Ground-state bootstrap of two planar rotors with gear-like coupling

The angles φⱼ have period 2π, and nⱼ = −i ∂/∂φⱼ has no cut-off. H = n₁² + 2n₂² + V, with
  V = 2 cos φ₂ − cos(φ₁ + φ₂).
Bound the ground energy E₀ on both sides.

Bounds are rounded outwards (lower ones down, upper ones up). Gaps and growth factors come from the printed numbers, and keep two significant digits.

The ground state is invariant under (φ₁, φ₂) → (−φ₁, −φ₂). For an angle θ, write i[H, θ] = 2κm with [θ, m] = i, and V′ = i[m, V]. The stationarity of m sin tθ is the recursion 2κt⟨m cos tθ m⟩ = ⟨V′ sin tθ⟩ − ½κt³⟨cos tθ⟩. For instance, at t = 1:
  θ = φ₁ + φ₂: κ = 3, m = (n₁ + 2n₂)/3, V′ = (−4 sin φ₂ + 3 sin(φ₁ + φ₂))/3
    ⟨m cos θ m⟩ = (3 − 4⟨cos φ₁⟩ − 9⟨cos(φ₁ + φ₂)⟩ + 4⟨cos(φ₁ + 2φ₂)⟩ − 3⟨cos(2φ₁ + 2φ₂)⟩)/36
  θ = φ₂: κ = 2, m = n₂, V′ = −2 sin φ₂ + sin(φ₁ + φ₂)
    ⟨m cos θ m⟩ = −0.25 + 0.125⟨cos φ₁⟩ − 0.25⟨cos φ₂⟩ + 0.25⟨cos 2φ₂⟩ − 0.125⟨cos(φ₁ + 2φ₂)⟩

For a real periodic F, H is the local energy ε = (H exp F)/exp F plus a positive form in the operators ∂ⱼ − ∂ⱼF. Take
  F = −0.5 cos φ₂ + 0.2 cos(φ₁ + φ₂)
  ∂₁F = −0.2 sin(φ₁ + φ₂)
  ∂₂F = 0.5 sin φ₂ − 0.2 sin(φ₁ + φ₂)
  ε = −0.31 + 0.2 cos φ₁ + cos φ₂ − 0.4 cos(φ₁ + φ₂) + 0.25 cos 2φ₂ − 0.2 cos(φ₁ + 2φ₂) + 0.06 cos(2φ₁ + 2φ₂)
A sum of squares proves ε ≥ −1.51, so E₀ ≥ −1.51. With more harmonics,
  F = −0.26 cos φ₁ − 0.7 cos φ₂ + 0.23 cos(φ₁ + φ₂) − 0.03 cos 2φ₂ + 0.01 cos(φ₁ + 2φ₂) − 0.01 cos(2φ₁ + 2φ₂)
  ε = −0.6078 + 0.0654 cos φ₁ + 0.5643 cos φ₂ + 0.0314 cos 2φ₁ − 0.2682 cos(φ₁ + φ₂) + 0.0276 cos(φ₁ − φ₂) + 0.2526 cos 2φ₂ − 0.0878 cos(2φ₁ + φ₂) − 0.2372 cos(φ₁ + 2φ₂) + 0.084 cos 3φ₂ − 0.04325 cos(2φ₁ + 2φ₂) − 0.0556 cos(φ₁ + 3φ₂) + 0.0036 cos 4φ₂ + 0.0052 cos(3φ₁ + 2φ₂) + 0.0395 cos(2φ₁ + 3φ₂) − 0.0024 cos(φ₁ + 4φ₂) − 0.0138 cos(3φ₁ + 3φ₂) + 0.00285 cos(2φ₁ + 4φ₂) − 0.001 cos(3φ₁ + 4φ₂) + 0.0006 cos(4φ₁ + 4φ₂)
Now ε ≥ −1.2, so E₀ ≥ −1.2.

At level L, an operator O combines products of up to L of V's exponentials, and of up to L − 1 with one nⱼ. Every state has ⟨O†O⟩ ≥ 0, and the ground state is stationary and has ⟨O†[H, O]⟩ ≥ 0 too. The least and greatest ⟨H⟩ that they allow bound E₀, by exactly checked semidefinite duals. The gap is from the lower bound to the best trial energy, relative to the energy gained from V, −E₀ ≈ 0.990.

L | operators | lower, from ⟨O†O⟩ alone | lower | upper | gap | seconds
1 | 7 | −1.313 | −1.197 | none | 0.21 | 0.04
2 | 23 | −1.031 | −0.9981 | 0.926 | 0.0079 | 0.1
3 | 51 | −0.9977 | −0.990312 | −0.719 | 4.9×10⁻⁵ | 0.7
4 | 91 | −0.9915 | −0.99026365 | −0.815 | 1.6×10⁻⁷ | 7

Trial states give E₀ ≤ −0.934 (a product state) and E₀ ≤ −0.99026349 (all |nⱼ| ≤ 15). The bootstrap's upper bound can't pass about −0.89, the ground energy with n shifted by (0.5, 0.5), whose commutators are the same. With constraints left out at level 3:

restriction | lower | distance from the best trial energy grows by
no exponential multiplies an nⱼ | −1.011 | ×430
only multiples of one term's angle | −0.9983 | ×170
⟨O†[H, O]⟩ ≥ 0 only at level 2, stationarity kept | −0.9916 | ×28
no product of three exponentials | −0.99077 | ×10
no new operator uses φ₂ | −0.9964 | ×130

The constraints bound other means too. The last two columns are uncertified.

mean of | certified at level 3, with ⟨H⟩ ≤ the trial energy | an optimum of ⟨O†O⟩ ≥ 0 at level 1 | product state
cos(φ₁ + φ₂) | [0.4154, 0.4197] | 0.52 | 0.33
cos φ₂ | [−0.6426, −0.6400] | −0.67 | −0.66
n₁² | [0.1354, 0.1395] | 0.13 | 0.14
n₁n₂ | [0.04961, 0.05039] | 0.032 | 0 within 10⁻⁴
n₂² | [0.2849, 0.2876] | 0.22 | 0.29

Second-order perturbation theory gives −1.167, which is provably too low. The harmonic approximation min V + ½Σω, with min V ≈ −3 and ω ≈ 1.120, 3.570, gives −0.655, which is provably too high.